Ground-state energy in 3 dimensions of matter with the exponential repulsion exp(−4r)

Identical classical particles lie in 3 dimensions at mean density 1, with the pair energy v(r) = exp(−4r). Bound e₀, the infimum of the energy per particle e over all periodic configurations, with any cell and any number of particles in it.

Bounds are rounded outwards (lower ones down, upper ones up). Gaps come from the printed bounds.

The potential is a mixture of Gaussians, v = ∫ exp(−τr²) dμ with dμ = 2 exp(−4/τ) dτ/√(πτ³). Each is positive and has a positive transform, so it contributes at least the larger of 0 and [(π/τ)^(3/2) − 1]/2. So split v at τ = π into the narrow part s and the wide part w, with ŵ(k) = ∫₀^π (π/τ)^(3/2) exp(−π²k²/τ) dμ. Poisson summation gives
e = b + ½ Σ n s(r) + ½ Σ m ŵ(k),
where n is the mean number of partners at distance r, m ≥ 0 is the Bragg intensity at |k| > 0 (1 for each reciprocal vector of a lattice), and transforms use exp(−2πik·x). Both sums are nonnegative, as in Onsager's argument, so e₀ ≥ b = [ŵ(0) − w(0)]/2 ≈ (0.2498873 − 0.11054035)/2, which rounds down to 0.0696734.

Crystals, with both sums taken over all shells and their tails bounded:
crystal | first two r (n) | ½ Σ n s | first two k (m) | ½ Σ m ŵ | e, at most
fcc | 1.122 (12), 1.587 (6) | 0.004771 | 1.091 (8), 1.26 (6) | 0.004731 | 0.079176
bcc | 1.091 (8), 1.26 (6) | 0.004833 | 1.122 (12), 1.587 (6) | 0.004674 | 0.079181
ideal hcp | 1.122 (12), 1.587 (6) | 0.004771 | 1.029 (1.5), 1.091 (2) | 0.004737 | 0.079182
A15 | 1 (1.5), 1.118 (6) | 0.005074 | 1 (1.5), 1.118 (6) | 0.004961 | 0.079709
simple cubic | 1 (6), 1.414 (12) | 0.006915 | 1 (6), 1.414 (12) | 0.006724 | 0.083313
diamond | 0.866 (4), 1.414 (12) | 0.012730 | 0.866 (4), 1.414 (12) | 0.012192 | 0.094596

The sums can't both be small. For any radial Schwartz function g, Σ n g(r) − Σ m ĝ(k) = ĝ(0) − g(0), so g ≤ s and ĝ ≥ −ŵ give Cohn and Kumar's bound e₀ ≥ b + [ĝ(0) − g(0)]/2. One shell, the same in r and k, satisfies this identity for every cubic in x = πr² times e⁻ˣ if 8x² − 42x + 35 = 0 and n = m = eˣ/((4/3)x − 1). The larger root is x = 4.211, so r = 1.1578 and n = 14.61. A cubic can thus gain at most (14.61/2)(0.0005805 + 0.0005698), which rounds up to 0.00841. With x = πr² and y = πk², the transform takes x, x², x³ times e⁻ˣ to 1.5 − y, 3.75 − 5y + y², 13.125 − 26.25y + 10.5y² − y³ times e⁻ʸ. So
g = (−0.007761 + 0.004688x + 0.007855x² − 0.001503x³) e⁻ˣ has
ĝ = (0.009000375 − 0.00450925y − 0.0079265y² + 0.001503y³) e⁻ʸ.
Interval arithmetic proves both inequalities for this pair, which gains 0.0083806875: e₀ ≥ 0.0780.

Optimized polynomials, verified in the same way. Gaps are relative to the upper bound. The shells (uncertified) are the first with a weight over 0.001 in the relaxed optimum, the cheapest n, m ≥ 0 that obey Poisson's formula to that degree. No configuration need have them.
degree | r (n) | k (m) | lower bound | gap | seconds
3 | 1.158 (14.6) | 1.158 (14.6) | 0.07807 | 1.4% | 0.09
7 | 1.144 (13.5), 1.918 (33.5) | 1.144 (13.5), 1.918 (33.5) | 0.078490 | 0.87% | 0.1
11 | 1.142 (13.4), 1.886 (27.8) | 1.142 (13.4), 1.886 (27.8) | 0.078524 | 0.82% | 0.1
19 | 1.142 (13.4), 1.871 (25) | 1.142 (13.4), 1.871 (25) | 0.078536 | 0.81% | 0.2
31 | 1.142 (13.4), 1.871 (24.9) | 1.142 (13.4), 1.871 (24.9) | 0.078536 | 0.81% | 0.3
So 0.078536 ≤ e₀ ≤ 0.079176.

On the fcc crystal, the slack n (s − g)/2 or m (ŵ + ĝ)/2 of the last g is shared as 5.0% at r = 1.122, 25.2% at r = 1.587, 1.0% at r = 1.944, 26.3% at k = 1.091, 38.1% at k = 1.26, 2.5% at k = 1.782 and 1.9% farther out.

With the g of degree 31, Σ n (s − g) is at most twice the gap of 0.000640 in any configuration at least as good as the best crystal here. For r ≤ 0.9, s − g ≥ 0.0023, so a particle averages at most 0.56 partners there, where an ideal gas has 3.1.